An organic radical with 15 nuclei, in a field

An electron spin 1/2 has H = 80 Sᶻ + Σ A S·I (model values, MHz) with 1 × ¹³C (I = 1/2, A = 60), 2 × ¹⁹F (I = 1/2, A = 5), 3 × ¹H (I = 1/2, A = 3), 6 × ¹H (I = 1/2, A = 2), 2 × ¹H (I = 1/2, A = −15) and 1 × ¹H (I = 1/2, A = −30). Bound the lowest energy E at M = Sᶻ + Σ Iᶻ = −5, 0 and 4.

Bounds are rounded outwards (lower ones down, upper ones up), and the pieces' minima and the coefficients in Hψ/ψ are rounded down. Gains and percentages come from the printed bounds.

A star of bonds has no sign problem, so by Perron–Frobenius each group's total spin K is maximal in the lowest state, K = (1/2, 1, 3/2, 3, 1, 1/2). Give each a piece A S·K + βSᶻ − μm, with m = Sᶻ + Kᶻ. These sum to H − μM if Σβ = 80 + 5μ, and then E ≥ μM + the sum of their minima. Their lower Breit–Rabi levels are −A/4 − μm − ½√(A²(K+½)² + 2Aβm + β²), or AK/2 ± β/2 − μm in the stretched states m = ±(K+½). With μ = 0, β = (70, 6, 3, 1, 0, 0) gives E ≥ −61.098 − 6.779 − 4.719 − 4.373 − 7.500 − 7.500 = −91.969 at every M.

Barta's bound is E ≥ min Hψ/ψ for any ψ > 0, with the off-diagonal elements made negative. View a group as 2K qubits with n up, and take ψ = Π zⁿ. To the diagonal energy, flip-flops add −Σ|A|z(2K − n)/2 with the electron up, and −Σ|A|n/(2z) with it down.

M = −5. The basis state Sᶻ = −1/2, Kᶻ = (1/2, 1, −3/2, −3, −1, −1/2) gives E ≤ −(80 + 60×1/2 + 5×1 − 3×3/2 − 2×3 + 15×1 + 30×1/2)/2 = −67.25. With μ = −3 the minima are:
  A = 60, β = 56.6, at m = 0: −15 − ½√(60² + 56.6²) ≥ −56.242
  A = 5, β = 9.2, at m = −1/2: −1.25 − 1.5 − ½√(7.5² − 46 + 9.2²) ≥ −7.621
  A = 3, β = 6, at m = −2 (stretched): 2.25 − 3 − 6 ≥ −6.750
  A = 2, β = 6, at m = −7/2 (stretched): 3 − 3 − 10.5 ≥ −10.500
  A = −15, β = −7.3, at m = −1/2: 3.75 − 1.5 − ½√(22.5² − 109.5 + 7.3²) ≥ −8.358
  A = −30, β = −5.5, at m = −1 (stretched): −7.5 + 2.75 − 3 ≥ −7.750
So E ≥ −56.242 − 7.621 − 6.750 − 10.500 − 8.358 − 7.750 + 15 = −82.221. With z = (2.38, 2.08, 0.681, 0.37, 0.67, 0.835), Hψ/ψ is at least:
  electron up, Σn = 2: −77.41 + 101.4n₁ + 7.7n₂ + 2.521n₃ + 1.37n₄ − 2.475n₅ − 2.475n₆, least at (0, 0, 0, 0, 2, 0): −82.36
  electron down, Σn = 3: −32.25 − 42.606n₁ − 3.702n₂ − 3.703n₃ − 3.703n₄ − 3.695n₅ − 2.965n₆, least at (1, 0, 2, 0, 0, 0): −82.262
So E ≥ −82.36 by Barta. Diagonalizing 61 states certifies [−75.8764, −75.8763], with ⟨Kᶻ⟩ ≈ (0.42, 0.97, −1.48, −2.99, −0.99, −0.49).

M = 0. The basis state Sᶻ = −1/2, Kᶻ = (1/2, 1, 3/2, −1, −1, −1/2) gives E ≤ −(80 + 60×1/2 + 5×1 + 3×3/2 − 2×1 + 15×1 + 30×1/2)/2 = −73.75. With μ = −0.9 the minima are:
  A = 60, β = 61.5, at m = 0: −15 − ½√(60² + 61.5²) ≥ −57.961
  A = 5, β = 4.7, at m = 1/2: −1.25 + 0.45 − ½√(7.5² + 23.5 + 4.7²) ≥ −5.846
  A = 3, β = 5.3, at m = 0: −0.75 − ½√(6² + 5.3²) ≥ −4.753
  A = 2, β = 8.2, at m = −1/2: −0.5 − 0.45 − ½√(7² − 16.4 + 8.2²) ≥ −5.946
  A = −15, β = −2.5, at m = −3/2 (stretched): −7.5 + 1.25 − 1.35 ≥ −7.600
  A = −30, β = −1.7, at m = −1 (stretched): −7.5 + 0.85 − 0.9 ≥ −7.550
So E ≥ −57.961 − 5.846 − 4.753 − 5.946 − 7.600 − 7.550 = −89.656. With z = (2.35, 2.35, 2.35, 2.35, 1, 1), Hψ/ψ is at least:
  electron up, Σn = 7: −104.675 + 100.5n₁ + 8.375n₂ + 5.025n₃ + 3.35n₄, least at (0, 0, 0, 4, 2, 1): −91.275
  electron down, Σn = 8: −32.25 − 42.766n₁ − 3.564n₂ − 2.139n₃ − 1.426n₄, least at (1, 2, 3, 2, 0, 0): −91.413
So E ≥ −91.413 by Barta. Diagonalizing 274 states certifies [−81.6497, −81.6496], with ⟨Kᶻ⟩ ≈ (0.43, 0.98, 1.44, −0.93, −0.99, −0.49).

M = 4. The basis state Sᶻ = −1/2, Kᶻ = (1/2, 1, 3/2, 3, −1, −1/2) gives E ≤ −(80 + 60×1/2 + 5×1 + 3×3/2 + 2×3 + 15×1 + 30×1/2)/2 = −77.75. With μ = 0 the minima are:
  A = 60, β = 70, at m = 0: −15 − ½√(60² + 70²) ≥ −61.098
  A = 5, β = 6, at m = 1/2: −1.25 − ½√(7.5² + 30 + 6²) ≥ −6.779
  A = 3, β = 3, at m = 1: −0.75 − ½√(6² + 18 + 3²) ≥ −4.719
  A = 2, β = 1, at m = 5/2: −0.5 − ½√(7² + 10 + 1²) ≥ −4.373
  A = −15, β = 0, at m = −3/2 (stretched): −7.5 + 0 ≥ −7.500
  A = −30, β = 0, at m = −1 (stretched): −7.5 + 0 ≥ −7.500
So E ≥ −61.098 − 6.779 − 4.719 − 4.373 − 7.500 − 7.500 = −91.969. With z = (2.69, 2.9, 5.5, 8.75, 1, 1), Hψ/ψ is at least:
  electron up, Σn = 11: −170.2 + 110.7n₁ + 9.75n₂ + 9.75n₃ + 9.75n₄, least at (0, 2, 3, 3, 2, 1): −92.2
  electron down, Σn = 12: −32.25 − 41.153n₁ − 3.363n₂ − 1.773n₃ − 1.115n₄, least at (1, 2, 3, 6, 0, 0): −92.138
So E ≥ −92.2 by Barta. Diagonalizing 114 states certifies [−85.0967, −85.0966], with ⟨Kᶻ⟩ ≈ (0.44, 1.00, 1.50, 3.00, −0.99, −0.49).

Each bound's distance from the upper end of E's enclosure, relative to that end's gain below the basis state. The last two bounds optimize a log ψ that is quadratic in the n's:
M | gain | pieces | Barta | quadratic, lower | quadratic, upper
−5 | 8.6263 | 74% | 75% | −76.05 (2.0%) | −75.8756 (<0.01%)
0 | 7.8996 | 101% | 124% | −82.11 (5.8%) | −81.6449 (0.059%)
4 | 7.3466 | 94% | 96.7% | −85.0980 (0.019%) | −85.0965 (<0.01%)